Effective mass along ∇y from the ground state's density, in a base-centred orthorhombic lattice with space group Cmc2₁

In the infinite continuum, H = −∇² + (∇²√ρ)/√ρ has ground state √ρ, where

ρ = 1 − 0.2 C₁ + 0.15 C₂ − 0.4 C₃
C₁ = sin 2z
C₂ = cos x cos y
C₃ = cos x sin y cos z

The coordinates are the phases of the reciprocal basis vectors, in which ∇² = ∂x² + 1.5∂y² + 0.5∂z². For small k along ∇y the lowest band is φ|k|². Bound φ = m/m*, which is also a mean-field condensate's superfluid fraction at this density.

Bounds and percentage ranges are rounded outwards (lower limits down, upper ones up). Percentages come from the printed numbers.

For periodic u, the state √ρ exp(iκ(y + u)) has energy κ²J, where J = ⟨ρ|∇(y + u)|²⟩ is a mean over the cell. The best u is exact to order κ², so φ = min J/1.5. Subdividing the cell proves 0.44 ≤ ρ ≤ 1.56, so φ ≥ 0.44. By Cauchy–Schwarz, any conserved current also gives a lower bound. A uniform one gives φ ≥ 1/⟨1/ρ⟩ ≥ 0.94, and straight streamlines (Leggett) the mean of each line's harmonic mean, φ ≥ 0.97. At fixed y, ρ averages to 1, so no u(y) improves on φ ≤ 1.

Any u has a residual r = ∇·ρ∇(y + u), and correcting it would lower J by exactly ⟨r (−∇·ρ∇)⁻¹ r⟩. Replacing ρ there by its extremes puts the minimum between J − R/0.44 and J − R/1.56, where R = ⟨r (−∇²)⁻¹ r⟩. These 13 waves are needed, with −∇²f = tf:

wave | t | mean square
f₁ = cos x sin y | 2.5 | 1/4
f₂ = cos x cos y cos z | 3 | 1/8
f₃ = cos z | 0.5 | 1/2
f₄ = cos x cos y sin z | 3 | 1/8
f₅ = cos 2x cos z | 4.5 | 1/4
f₆ = cos x sin y sin 2z | 4.5 | 1/8
f₇ = sin 2y | 6 | 1/2
f₈ = cos 2y cos z | 6.5 | 1/4
f₉ = cos x cos y sin 3z | 7 | 1/8
f₁₀ = sin 2y cos 2z | 8 | 1/4
f₁₁ = cos 2x sin 2y | 10 | 1/4
f₁₂ = cos 2x cos 2y cos z | 10.5 | 1/8
f₁₃ = cos 2x sin 2y cos 2z | 12 | 1/8

∇y·∇C₁ = 0, ∇y·∇C₂ = −1.5 f₁ and ∇y·∇C₃ = 1.5 f₂. So u = 0 has r = −0.225 f₁ − 0.6 f₂ and R = 0.225²×(1/4)/2.5 + 0.6²×(1/8)/3 ≈ 0.0200625, giving 0.969 ≤ φ ≤ 0.992, which gains nothing from below. Next vary u in f₁ and f₂.

−∇·(C₁∇f₁) = (5/2) f₆
−∇·(C₂∇f₁) = (3/4) f₇ + (5/4) f₁₁
−∇·(C₃∇f₁) = (1/2) f₅ − (3/4) f₈ − (5/4) f₁₂
−∇·(C₁∇f₂) = f₄ + 2 f₉
−∇·(C₂∇f₂) = (1/8) f₃ + (5/8) f₅ + (7/8) f₈ + (11/8) f₁₂
−∇·(C₃∇f₂) = (3/8) f₇ + (1/2) f₁₀ + (5/8) f₁₁ + (3/4) f₁₃

With coefficients c₁ and c₂, J = 1.5 + 0.1125 c₁ + 0.15 c₂ + 0.625 c₁² + 0.375 c₂². Near its minimum, u = −0.09 f₁ − 0.2 f₂ has J ≈ 1.4799375 and
r = 0.00375 f₃ − 0.04 f₄ + 0.00075 f₅ − 0.045 f₆ − 0.019875 f₇ + 0.05325 f₈ − 0.08 f₉ − 0.04 f₁₀ − 0.033125 f₁₁ + 0.08625 f₁₂ − 0.06 f₁₃.
Then R ≈ 0.000597 (its largest parts being 19% from f₉, 18% from f₈ and 15% from f₁₂), so 0.98572 ≤ φ ≤ 0.98637. The best u has the symmetry of ∇y·∇ρ, and all such waves up to a cutoff give:

symmetrized waves in u | J/1.5 ≤ | φ ≥ | φ ≤ | width/(1 − φ) | time
5 with t ≤ 3 | 0.98658 | 0.98578 | 0.98635 | 4.1% | 1 ms
11 with t ≤ 4.5 | 0.98654 | 0.98582 | 0.98634 | 3.8% | 8 ms
28 with t ≤ 10.5 | 0.986233 | 0.986146 | 0.986209 | 0.46% | 6 ms
65 with t ≤ 20.5 | 0.9861921 | 0.9861881 | 0.9861910 | 0.021% | 5 ms
144 with t ≤ 35 | 0.98619004 | 0.98618993 | 0.98619001 | 0.00058% | 7 ms

So 1.01400337 ≤ m*/m ≤ 1.01400346. Second order in ρ − 1 gives 1 − 0.0200625/1.5, which is provably too high, by 3.1% to 3.2% of 1 − φ. Along ∇x, φ lies in [0.9908, 0.9909], so that direction is lighter. Along ∇z, φ lies in [0.9760, 0.9761], so that direction is heavier.

Changing the modulation gives:

ρ | second order | certified φ
1 − 0.1 C₁ + 0.075 C₂ − 0.2 C₃ | 0.9967 | [0.9966, 0.9967]
1 + 0.15 C₂ − 0.4 C₃ | 0.9866 | [0.9863, 0.9864]
1 − 0.2 C₁ − 0.4 C₃ | 0.9900 | [0.9897, 0.9898]
1 − 0.2 C₁ + 0.15 C₂ | 0.9966 | [0.9965, 0.9966]